Ground-state bootstrap of coupled anharmonic modes

On the whole of ℝ⁴, with ħ = 1, H = ½(p_x² + p_y² + p_z² + p_w²) + V and
  V = 2x² + 0.5x⁴ + 0.5y² + y⁴ + 0.5z² + 0.5z⁴ + 0.25w⁴ + 0.5y²w² + 0.5z²w² − 0.5xyw − 0.5xy²w − 0.25xyzw.
Bound the ground energy E₀ on both sides.

Bounds, including derived ones, are rounded outwards (lower ones down, upper ones up). Widths and growth factors come from the printed numbers, and keep two significant digits.

The ground state is invariant under (x, w) → (−x, −w). The partial derivatives of V are
  V_x = 2x³ − 0.5y²w − 0.25yzw − 0.5yw + 4x
  V_y = −xyw − 0.25xzw + 4y³ + yw² − 0.5xw + y
  V_z = −0.25xyw + 2z³ + zw² + z
  V_w = −0.5xy² − 0.25xyz + y²w + z²w + w³ − 0.5xy
Stationarity, ⟨[H, O]⟩ = 0, gives
  O = xp_x: ⟨p_x²⟩ = 2⟨x⁴⟩ − 0.5⟨xy²w⟩ − 0.25⟨xyzw⟩ − 0.5⟨xyw⟩ + 4⟨x²⟩
  O = yp_y: ⟨p_y²⟩ = −⟨xy²w⟩ − 0.25⟨xyzw⟩ + 4⟨y⁴⟩ + ⟨y²w²⟩ − 0.5⟨xyw⟩ + ⟨y²⟩
  O = zp_z: ⟨p_z²⟩ = −0.25⟨xyzw⟩ + 2⟨z⁴⟩ + ⟨z²w²⟩ + ⟨z²⟩
  O = wp_w: ⟨p_w²⟩ = −0.5⟨xy²w⟩ − 0.25⟨xyzw⟩ + ⟨y²w²⟩ + ⟨z²w²⟩ + ⟨w⁴⟩ − 0.5⟨xyw⟩
  O = p_y: −⟨xyw⟩ − 0.25⟨xzw⟩ + 4⟨y³⟩ + ⟨yw²⟩ − 0.5⟨xw⟩ + ⟨y⟩ = 0
  O = p_z: −0.25⟨xyw⟩ + 2⟨z³⟩ + ⟨zw²⟩ + ⟨z⟩ = 0
So E₀ = ⟨ε⟩, with ε = 1.5x⁴ − 1.5xy²w − 0.75xyzw + 3y⁴ + 1.5y²w² + 1.5z⁴ + 1.5z²w² + 0.75w⁴ − 1.25xyw + 4x² + y² + z².

Every state has ⟨O†O⟩ ≥ 0, and the ground state also has ⟨O†[H, O]⟩ ≥ 0, as O cannot lower its energy. For O = ∂_x + W, with a polynomial W, these are ⟨P⟩ ≥ 0 and ⟨N⟩ ≥ 0, where
  P = xV_x + W² − W_x, N = ½V_xx − 2WV_x + 0.5|∇W|², and likewise in the other variables.

From below:
  O = ∂_x + 2.1x + 0.1xy + 0.1xz − 0.1yw: P₁ = 2x⁴ + 0.01x²y² + 0.02x²yz + 0.01x²z² − 0.52xy²w − 0.27xyzw + 0.01y²w² + 0.42x²y + 0.42x²z − 0.92xyw + 8.41x² − 0.1y − 0.1z − 2.1
  O = ∂_y + 1.6y − 0.1x² − 0.1xw + 0.1yz: P₂ = 0.01x⁴ + 0.02x³w − 0.02x²yz + 0.01x²w² − xy²w − 0.27xyzw + 4y⁴ + 0.01y²z² + y²w² − 0.32x²y − 0.82xyw + 0.32y²z + 3.56y² − 0.1z − 1.6
  O = ∂_z + 0.1 + 1.5z − 0.2x² + 0.1xw − 0.1y² − 0.1w²: P₃ = 0.04x⁴ − 0.04x³w + 0.04x²y² + 0.05x²w² − 0.02xy²w − 0.25xyzw − 0.02xw³ + 0.01y⁴ + 0.02y²w² + 2z⁴ + z²w² + 0.01w⁴ − 0.6x²z + 0.3xzw − 0.3y²z − 0.3zw² − 0.04x² + 0.02xw − 0.02y² + 3.25z² − 0.02w² + 0.3z − 1.49
  O = ∂_w + w − 0.1xy + 0.1yw + 0.1zw: P₄ = 0.01x²y² − 0.52xy²w − 0.27xyzw + 1.01y²w² + 0.02yzw² + 1.01z²w² + w⁴ − 0.7xyw + 0.2yw² + 0.2zw² + w² − 0.1y − 0.1z − 1
  ε − 0.5P₁ − 0.5P₂ − 0.5P₃ − 0.5P₄ = 0.475x⁴ + 0.01x³w − 0.03x²y² − 0.005x²z² − 0.03x²w² − 0.47xy²w − 0.22xyzw + 0.01xw³ + 0.995y⁴ − 0.005y²z² + 0.48y²w² − 0.01yzw² + 0.5z⁴ + 0.495z²w² + 0.245w⁴ − 0.05x²y + 0.09x²z − 0.03xyw − 0.15xzw − 0.01y²z − 0.1yw² + 0.05zw² − 0.185x² − 0.01xw − 0.77y² − 0.625z² − 0.49w² + 0.1y + 3.095
This is 2.61 plus a sum of squares, whose exact Gram blocks have sizes 8 and 4.
Hence E₀ ≥ 2.61.

From above:
  O = ∂_x + 2.4x: N₅ = −9.6x⁴ + 2.4xy²w + 1.2xyzw + 2.4xyw − 16.2x² + 4.88
  O = ∂_y + 2.6y: N₆ = 5.2xy²w + 1.3xyzw − 20.8y⁴ − 5.2y²w² + 2.6xyw − 0.5xw + 0.8y² + 0.5w² + 3.88
  O = ∂_z + 2z: N₇ = xyzw − 8z⁴ − 4z²w² − z² + 0.5w² + 2.5
  O = ∂_w + 1.7w: N₈ = 1.7xy²w + 0.85xyzw − 3.4y²w² − 3.4z²w² − 3.4w⁴ + 1.7xyw + 0.5y² + 0.5z² + 1.5w² + 1.445
  −ε − 0.24N₅ − 0.21N₆ − 0.27N₇ − 0.29N₈ + 0.03V_y + 0.02V_z = 0.804x⁴ − 0.661xy²w − 0.3275xyzw + 1.368y⁴ + 0.578y²w² + 0.66z⁴ + 0.566z²w² + 0.236w⁴ − 0.4xyw − 0.0075xzw + 0.12y³ + 0.03yw² + 0.04z³ + 0.02zw² − 0.112x² + 0.09xw − 1.313y² − 0.875z² − 0.675w² + 0.03y + 0.02z − 3.08005
This is −3.84 plus a sum of squares, whose exact Gram blocks have sizes 8 and 5.
Hence E₀ ≤ 3.84.

Give weight 1 to x, y, z and w and weight 2 to each momentum. Both conditions, for all O up to a total weight, and stationarity, for products of two such O, form a semidefinite program in the moments. Its least and greatest ⟨H⟩ bound E₀, and its duals are checked exactly. The width between the bounds is relative to the zero-point energy, E₀ − min V ≈ 3.11.

constraints | free moments | lower | upper | width | seconds
⟨V⟩ with position moments only | 37 | −0.0001 | none | — | 0.03
weight 2, without ⟨O†[H, O]⟩ ≥ 0 | 33 | 2.71 | none | — | 0.05
weight 2 (19 operators) | 53 | 2.71 | 3.74 | 0.33 | 0.09
weight 3 (55 operators) | 205 | 3.1099 | 3.146 | 0.012 | 3

Trial states give E₀ ≤ 3.1163 (Hartree product) and E₀ ≤ 3.1123 (15 oscillator states a variable).

With constraints left out at weight 3, each bound's distance from the opposite end of the best interval, [3.1099, 3.1123], grows by the factor in brackets:

restriction | lower | upper
no O above weight 2 mixes variables | 3.065 (×20) | 3.205 (×2.6)
⟨O†[H, O]⟩ ≥ 0 only to weight 2, stationarity kept | 2.71 (×170) | 3.74 (×17)
no O of weight 3 acts on y | 2.96 (×63) | 3.39 (×7.8)
no O of weight 3 acts on z | 3.013 (×41) | 3.30 (×5.3)
no O of weight 3 acts on w | 3.01 (×43) | 3.31 (×5.5)

The same constraints bound other means. The further columns are uncertified.

mean of | certified at weight 3 | a loose optimum at weight 2, without ⟨O†[H, O]⟩ ≥ 0 | Hartree product state
y | [−0.005, 0.008] | 0.00071 | 0 within 10⁻⁴
z | [−0.0046, 0.0052] | 0 within 10⁻⁴ | 0 within 10⁻⁴
x² | [0.2174, 0.2191] | 0.24 | 0.22
y² | [0.2416, 0.2502] | 0.31 | 0.25
z² | [0.2838, 0.2916] | 0.35 | 0.29
w² | [0.385, 0.403] | 0.49 | 0.39
x²y² | [0.0526, 0.0580] | 0.077 | 0.054
z²w² | [0.104, 0.121] | 0.17 | 0.11
y²w² | [0.089, 0.106] | 0.15 | 0.097

The covariance of x² and y² is in [−0.0023, 0.0055], which leaves its sign open. O = 0.03x + w + 0.03xy has zero mean, ⟨O[H, O]⟩ ≤ 0.5007 and ⟨O²⟩ ≥ 0.3858, so E₁ − E₀ ≤ 1.298 (diagonalization gives 1.251). The variance of x is at least 0.217, so the dipole sum rule makes its polarizability at least 4 × 0.217² ≥ 0.188.